Bazley's bounds for two particles on a sphere around a magnetic monopole, with dipolar repulsion

Two charged particles on a sphere that is pierced evenly by two flux quanta have H = ½(π₁² + π₂²) + V, with V = 8/r³ along the chord r, for unit radius. The π are kinetic momenta, every Landau level is kept, and there is no Zeeman term. E is the lowest level with total angular momentum 0, whose states are spatially symmetric.

Bounds are rounded outwards (lower ones down, upper ones up); a tiny safety margin can shift even round values. Gaps come from the printed numbers.

Write the state as f(r) times the free state in the lowest Landau level. On f, H = 1 + K + V, and means ⟨…⟩ have the weight r⁵ on [0, 2]. Here Krᵏ = ¼k(k + 6) rᵏ − k(k + 4) rᵏ⁻², so Kr² = −12 + 4r² and Kr⁴ = −32r² + 10r⁴. ⟨Krᵏ⟩ = 0 and ⟨r⟩ = 12/7 give ⟨r⁻³⟩ = 1/4, ⟨r⁻¹⟩ = 3/5, ⟨r²⟩ = 3, ⟨r³⟩ = 16/3, ⟨r⁴⟩ = 48/5, ⟨r⁵⟩ = 192/11, ⟨r⁶⟩ = 32, ⟨r⁷⟩ = 768/13, ⟨r⁸⟩ = 768/7, ⟨r⁹⟩ = 1024/5 and ⟨r¹¹⟩ = 12288/17.

K has eigenfunctions f₀ = 1, f₁ = 1 − (1/3)r² and f₂ = 1 − (5/6)r² + (5/32)r⁴, at 0, 4 and 10, and ⟨f₁²⟩ = ⟨1 − (2/3)r² + (1/9)r⁴⟩ = 1 − 2 + 16/15 = 1/15 and ⟨f₂²⟩ = ⟨1 − (5/3)r² + (145/144)r⁴ − (25/96)r⁶ + (25/1024)r⁸⟩ = 1 − 5 + 29/3 − 25/3 + 75/28 = 1/84. If P projects on the first n, Schwarz's inequality gives Bazley's V ≥ P(PV⁻¹P)⁻¹P. K plus this smaller operator is an n × n matrix with all other levels untouched, so its levels are lower bounds. V⁻¹ = r³/8 needs
⟨f₀|r³|f₀⟩ = ⟨r³⟩ = 16/3
⟨f₀|r³|f₁⟩ = ⟨r³ − (1/3)r⁵⟩ = 16/3 − 64/11 = −16/33
⟨f₁|r³|f₁⟩ = ⟨r³ − (2/3)r⁵ + (1/9)r⁷⟩ = 16/3 − 128/11 + 256/39 = 112/429
⟨f₀|r³|f₂⟩ = ⟨r³ − (5/6)r⁵ + (5/32)r⁷⟩ = 16/3 − 160/11 + 120/13 = 8/429
⟨f₁|r³|f₂⟩ = ⟨r³ − (7/6)r⁵ + (125/288)r⁷ − (5/96)r⁹⟩ = 16/3 − 224/11 + 1000/39 − 32/3 = −8/143
⟨f₂|r³|f₂⟩ = ⟨r³ − (5/3)r⁵ + (145/144)r⁷ − (25/96)r⁹ + (25/1024)r¹¹⟩ = 16/3 − 320/11 + 2320/39 − 160/3 + 300/17 = 316/7293.
Normalized, V⁻¹ ≈ [[0.6667, −0.2347, 0.02136], [−0.2347, 0.4895, −0.2482], [0.02136, −0.2482, 0.4550]], which is inverted before rounding.
n = 1 gives the level 8/(16/3) ≈ 1.500 < 4, so E − 1 ≥ 1.500.
For n = 2, inverting and adding K gives [[1.8047, 0.8654], [0.8654, 6.4578]], with lowest eigenvalue 4.13125 − √(2.32655² + 0.8654²) ≈ 1.649 < 10, so E − 1 ≥ 1.648.
For n = 3, inverting and adding K gives [[1.9043, 1.1997, 0.5652], [1.1997, 7.5801, 1.8970], [0.5652, 1.8970, 13.2065]], with lowest eigenvalue 1.658 < 18, so E − 1 ≥ 1.658.

From above, ⟨1/r³ − (1/3)/r⟩ = 1/4 − 1/5 = 1/20 and ⟨1/r³ − (2/3)/r + (1/9)r⟩ = 1/4 − 2/5 + 4/21 = 17/420 give the Ritz matrix [[2.000, 1.549], [1.549, 8.857]], with lowest eigenvalue 5.4285 − √(3.4285² + 1.549²) ≈ 1.666. Here are the bounds on E − 1, with gaps relative to V's shift of this level, about 1.66.
n | lower | upper | gap
1 | 1.500 | 2.001 | 30%
2 | 1.648 | 1.667 | 1.1%
4 | 1.65914 | 1.65928 | 0.0084%
8 | 1.6592497 | 1.6592540 | 0.00026%
16 | 1.659251458 | 1.659251500 | 2.5×10⁻⁶%
32 | 1.65925148719 | 1.65925148722 | 1.8×10⁻⁹%
Altogether 2.65925148719 ≤ E ≤ 2.65925148722.